Two qubits with YY coupling, and two modes with longitudinal and anisotropic coupling

With Pauli matrices X, Y, Z and untruncated oscillators a and b, in units of a's quantum,
H = 0.5(Z₁ + Z₂) + Y₁Y₂ + a†a + 2b†b + 0.4(Z₁ − Z₂)(a + a†) + [(0.6X₁ + 0.3iY₁)b† + h.c.].
Bound the ground energy E from below, by sums of squares and by constraints on the ground state's moments.

Bounds are rounded outwards (lower ones down, upper ones up). Gaps and percentages come from the printed numbers, unless stated otherwise.

H is real and commutes with Z₁Z₂(−1)^(b†b). A Ritz state with up to 6 quanta gives E ≤ −1.62534433, which is S ≈ 0.211 below the uncoupled level at −1.414. Dropping the squares A†A with A = 0.4(Z₁ − Z₂) + a and 2A†A with A = 0.3X₁ + 0.15iY₁ + b leaves −0.545 + 0.68Z₁ + 0.5Z₂ + Y₁Y₂ + 0.32Z₁Z₂, so E ≥ −1.8811, a gap of 1.2 S.

Any other squares A†A may be dropped too, if what remains acts on the qubits alone. Letting A combine a, a†, b, b† and qubit operators of the same symmetry gives −1.6801, closing 79% of that gap. Further terms in A, the best pair first, with the runners-up in brackets:
iY₁b and iY₁b†: −1.6457, 92% closed (in their place, the pair with iY₁a would reach about −1.6457 and that with X₁b −1.6484).
X₁b and X₁b†: −1.6291, 99% closed (in their place, the pair with X₁Z₂b would reach about −1.6329 and that with Z₁Z₂a −1.6352).
Z₁Z₂a and Z₁Z₂a†: −1.62632, 99.6% closed (in their place, the pair with Z₂a would reach about −1.62691 and that with iY₁X₂a −1.62723).

Pruned and rounded, such a certificate is H = R + Σ Qᵢⱼvᵢ†vⱼ, with Q positive semidefinite and given by its lower triangle:
v = (1, Z₁, Z₂, X₁X₂, iX₁Y₂, a, a†, iY₁b, iY₁b†),
Q = [0.129; 0.142, 0.602; 0.008, −0.143, 0.163; 0.08, 0.131, 0.006, 0.058; −0.169, −0.406, 0.014, −0.134, 0.357; −0.004, 0.344, −0.398, −0.01, −0.038, 0.99; 0.004, 0.056, −0.002, 0.01, −0.038, 0, 0.01; −0.234, 0.433, −0.04, −0.049, −0.128, 0.011, 0.102, 1.94; 0.066, 0.167, −0.04, 0.049, −0.128, 0.102, 0.011, 0, 0.058].
v = (b),
Q = [0.002].
Expanding reproduces H's terms with oscillators, for example:
Z₁a: 0.344 + 0.056 = 0.4
Z₂a: −0.398 − 0.002 = −0.4
X₁b: 0.433 + 0.167 = 0.6
iY₁b: −0.234 − 0.066 = −0.3
a†a: 0.99 + 0.01 = 1
b†b: 1.94 + 0.058 + 0.002 = 2
a: −0.004 + 0.004 = 0
X₁X₂a: −0.01 + 0.01 = 0
iX₁Y₂a: 0.038 − 0.038 = 0
iY₁Z₂b: −0.04 + 0.04 = 0
What remains is R = −1.377 + 0.216(Z₁ + Z₂) − 0.188(X₁X₂ − Y₁Y₂) + 0.286Z₁Z₂, whose lowest eigenvalue gives E ≥ −1.664. This short version closes 85% of the first gap.

Allowing every A that is linear in the oscillators is the same as minimizing ⟨H⟩ over moments of degree 2 with all ⟨A†A⟩ ≥ 0, and gives −1.62571. An eigenstate also has ⟨[H, O]⟩ = 0, which that optimum violates. Of the most violated cases, these four gain most, with shares from unrounded bounds:
[H, Z₁Z₂a] = 0.4(Z₁ − Z₂) − Z₁Z₂a + 0.6(X₁Z₂ab − X₁Z₂b†a) − 1.2i(Y₁Z₂ab + Y₁Z₂b†a) has the mean −0.0045. Imposed alone, it closes 3.0% of what is left.
[H, Z₁a] = −0.4 + 0.4Z₁Z₂ − Z₁a + 2iX₁Y₂a + 0.6(X₁ab − X₁b†a) − 1.2i(Y₁ab + Y₁b†a) has the mean 0.0051. Imposed alone, it closes 2.6% of what is left.
[H, Z₂a²] = 0.8a − 0.8Z₁Z₂a − 2Z₂a² + 2iY₁X₂a² has the mean −0.0072. Imposed alone, it closes 1.6% of what is left.
[H, iY₁X₂a] = 0.4(X₁X₂ + Y₁Y₂) + 2Z₂a + X₁X₂a − Y₁Y₂a − iY₁X₂a + 0.8(X₁X₂a² + X₁X₂a†a + Y₁Y₂a² + Y₁Y₂a†a) − 1.2(Z₁X₂ab + Z₁X₂b†a) has the mean −0.0025. Imposed alone, it closes under 1% of what is left.
A ground state has ⟨O†[H, O]⟩ ≥ 0 as well, since O cannot lower its energy. The cases that limit the fourth moments are
O = a²: ⟨0.8(Z₁a†²a − Z₂a†²a) + 2a†²a²⟩ ≤ 0.
O = ab: ⟨0.6X₁a†b†a + 0.3iY₁a†b†a + 0.4(Z₁a†b†b − Z₂a†b†b) + 3a†b†ab⟩ ≤ 0.
O = b²: ⟨1.2X₁b†²b + 0.6iY₁b†²b + 4b†²b²⟩ ≤ 0.

In the table O runs over the products whose commutator fits the degree, and ⟨Oᵢ†[H, Oⱼ]⟩ is a positive matrix.
constraints | moments | lower bound | gap/S | time
degree 2: squares | 65 | −1.62571 | 0.0017 | 20 ms
and [H, O] | 65 | −1.62559 | 0.0012 | 20 ms
and O†[H, O] | 65 | −1.62555 | 9.7e-4 | 40 ms
degree 4: squares alone | 291 | −1.62571 | 0.0017 | 0.3 s
and O†[H, O] for O = a², ab, b² | 291 | −1.6253493 | 2.4e-5 | 0.2 s
and [H, O] | 291 | −1.6253461 | 8.4e-6 | 0.3 s
and O†[H, O] | 291 | −1.62534435 | 9.5e-8 | 1 s
Squares of degree 4 alone gain nothing, as their quartic terms cannot cancel. The solver's residuals are bounded with the ground state's ‖aᵏψ‖ ≤ 0.8ᵏ and ‖bᵏψ‖ ≤ 0.45ᵏ, which follow from taking those powers for O. Maximizing ⟨H⟩ under the last row's constraints gives E ≤ −1.6253443 with no trial state.

With ⟨H⟩ held below the Ritz bound, the sixth row encloses these moments of the equal mixture of ground states:
moment | first row's optimum (uncertified) | proved
⟨Z₁⟩ | −0.637 | [−0.6379, −0.6378]
⟨Z₂⟩ | −0.766 | [−0.7663, −0.7662]
⟨Y₁Y₂⟩ | −0.634 | [−0.6344, −0.6343]
⟨Z₁a⟩ | 0.013 | [0.0151, 0.0152]
⟨Z₂a⟩ | 0.045 | [0.0444, 0.0445]
⟨X₁b⟩ | −0.224 | [−0.2234, −0.2233]
⟨iY₁b⟩ | 0.234 | [0.2341, 0.2342]
⟨a²⟩ | 0.013 | [0.0116, 0.0118]
⟨a†a⟩ | 0.006 | [0.0048, 0.0049]